The lowest [3,1]S level of four electrons on a many-valley donor of charge 6, by projecting the repulsion

In an isotropic effective-mass model, four electrons with spin and valley labels are bound to a fixed charge Z = 6. In the continuum and in effective hartree, H = Σᵢ(pᵢ²/2 − 6/rᵢ) + Σᵢ<ⱼ 1/rᵢⱼ. The sector [3,1]S has an orbital function of Young symmetry [3,1] (three electrons can share an orbital, but not four), L = 0 and even parity, with multiplets at E₁ ≤ E₂ ≤ …. Enclose E₁.

Bounds and ranges are rounded outwards (lower ends down, upper ends up), with the blocks' levels rounded down. The shares kept and each step's gap come from the printed numbers.

Without repulsion the orbitals lie at −18/n², and [3,1]S begins with 1s³2s at −58.5; 1s³3s at −56. So E₁ ≥ −58.5. As Z → ∞ the lowest level becomes 1s³2s. The hydrogenic Slater integrals of 1s³2s, in units of Z, are F⁰ = 5/8 for 1s²; F⁰ = 17/81, G⁰ = 16/729 for 1s2s.

For a projector P on pair functions, Cauchy–Schwarz gives 1/r₁₂ ≥ P(P r₁₂ P)⁻¹P (Bazley). With a single function this replaces ⟨1/r₁₂⟩ by 1/⟨r₁₂⟩. At Z = 6 the six pairs of 1s³2s [3,1]S are:
pair | number | ⟨1/r₁₂⟩ | ⟨r₁₂⟩ | share kept
1s² [2]S | 3 | F⁰ = 3.750 | 0.3646 | 73%
1s2s [1,1]S | 2 | F⁰ − G⁰ = 1.128 | 1.044 | 85%
1s2s [2]S | 1 | F⁰ + G⁰ = 1.391 | 1.028 | 70%
Summed over pairs, that keeps 11.1 of a repulsion of 14.9.

Let P cover all pairs from 1s–2s, so that an electron outside this set feels no repulsion. Lower all omitted orbitals of each l to the first of them, written for instance ≥3s (Fox). This comparison Hamiltonian splits into blocks. The inner block, with all four in the set, has three states, starting at −47.134. The others have infinitely degenerate levels. Here are the lowest few, one for each symmetry of the core, which is named by its largest component:
1s³ [3]S + ≥3s: −45.566 − 18/9 ≥ −47.566
1s² [2]S + ≥2p, ≥2p: −33.179 − 18/4 − 18/4 ≥ −42.179
The first undercuts −47.134, so E₁ ≥ −47.566.

Next we add hydrogenic shells or compact orbitals r^(l+j) exp(−12r), j = 0, 1, …, whose one-electron levels are also replaced by lower bounds. Compact (1,1) means one s and one p in all. At each step E₁ lies above the lesser of the two block columns, and below full CI in the same orbitals, all verified in interval arithmetic. Gaps are relative to 13.474, the best CI energy's rise above −58.5, and times leave out the integrals and the other moves.
step | added | states | inner block's lowest level | lowest other block | CI | gap | seconds | other moves tried, and their gaps
1 | 1s–2s | 3 | −47.134 | [3]S + ≥3s at −47.566 | −43.898 | 27% | 0.1 | –
2 | compact (1,1) | 24 | −45.924 | [3]S + ≥3s at −46.347 | −44.135 | 16% | 0.06 | 3s: 19%
3 | 3s | 61 | −45.916 | [3]S + ≥4s at −45.440 | −44.772 | 8.5% | 0.06 | compact (2,2,1): 11%
4 | compact (2,2,1) | 275 | −45.468 | [3]S + ≥4s at −45.017 | −44.939 | 3.9% | 0.2 | 4s: 8.2%
5 | compact (3,3,2,1) | 1244 | −45.305 | [3]S + ≥4s at −44.883 | −44.994 | 2.3% | 1.1 | 4s: 3.8%; 2p: 3.5%
6 | compact (5,4,3,2) | 4979 | −45.223 | [3]S + ≥4s at −44.831 | −45.018 | 1.5% | 1.8 | 4s: 2.2%; 2p: 2.0%
7 | compact (7,6,5,4,3) | 42458 | −45.153 | [3]S + ≥4s at −44.782 | −45.026 | 0.94% | 15 | 4s: 1.5%; 2p: 1.3%
Step 3 moves the limiting block's ≥3s to ≥4s, worth 18(1/9 − 1/16) = 0.875, and the bound, now set by the inner block, gains 0.431. Thus −45.153 ≤ E₁ ≤ −45.026, from step 7.

These diagnostics are uncertified, and use unrounded values. The last CI state's repulsion of 12.0 comes mainly from the pair symmetries below. The fourth column is the share that the projection misses in each step's own CI state. The last is how far the lowest inner level, whichever state that then is, falls if this symmetry's repulsion is dropped.
symmetry | pairs | repulsion | missed at steps 1–7 | fall
[2]S | 4.00 | 10.5 | 23%, 6.6%, 5.6%, 2.9%, 2.0%, 1.6%, 1.1% | 11.3
[1,1]S | 2.00 | 1.51 | 15%, 9.0%, 2.6%, 2.2%, 1.7%, 1.2%, 0.49% | 1.73
In all 0.12 is missed, 94% of it in [2]S pairs, against a last gap of 0.127. Traces aside, the CI state (in brackets, the inner block's) has 3.997 (3.997) s and 0.003 (0.003) p electrons, and in unscreened orbitals it includes 71% (72%) 1s³2s, 24% (23%) 1s³3s, 1.5% (1.4%) 1s²2s² and 1.2% (1.1%) 1s²2s3s.

The [3,1]S continuum starts at the lowest [3]S level of three electrons, which a separate calculation puts in [−43.56, −43.55]. So E₁ is bound by 1.46 to 1.61. With the inner block's next level in place of its lowest, the lower bound on E₂ first clears −45.026 at step 4, with −45.017, and reaches −44.782 at step 7, which proves E₂ − E₁ ≥ 0.244.

Beyond first order, Δ = E₁ + (13/8)Z² − 2.48268Z lies in [−1.550, −1.422]. Projection and CI at other charges give:
Z = 4 (1s–5s, 2p + 25 compact): E₁ in [−17.579, −17.514], Δ in [−1.510, −1.444]
Z = 10 (1s–3s + 25 compact): E₁ in [−139.328, −139.080], Δ in [−1.655, −1.406]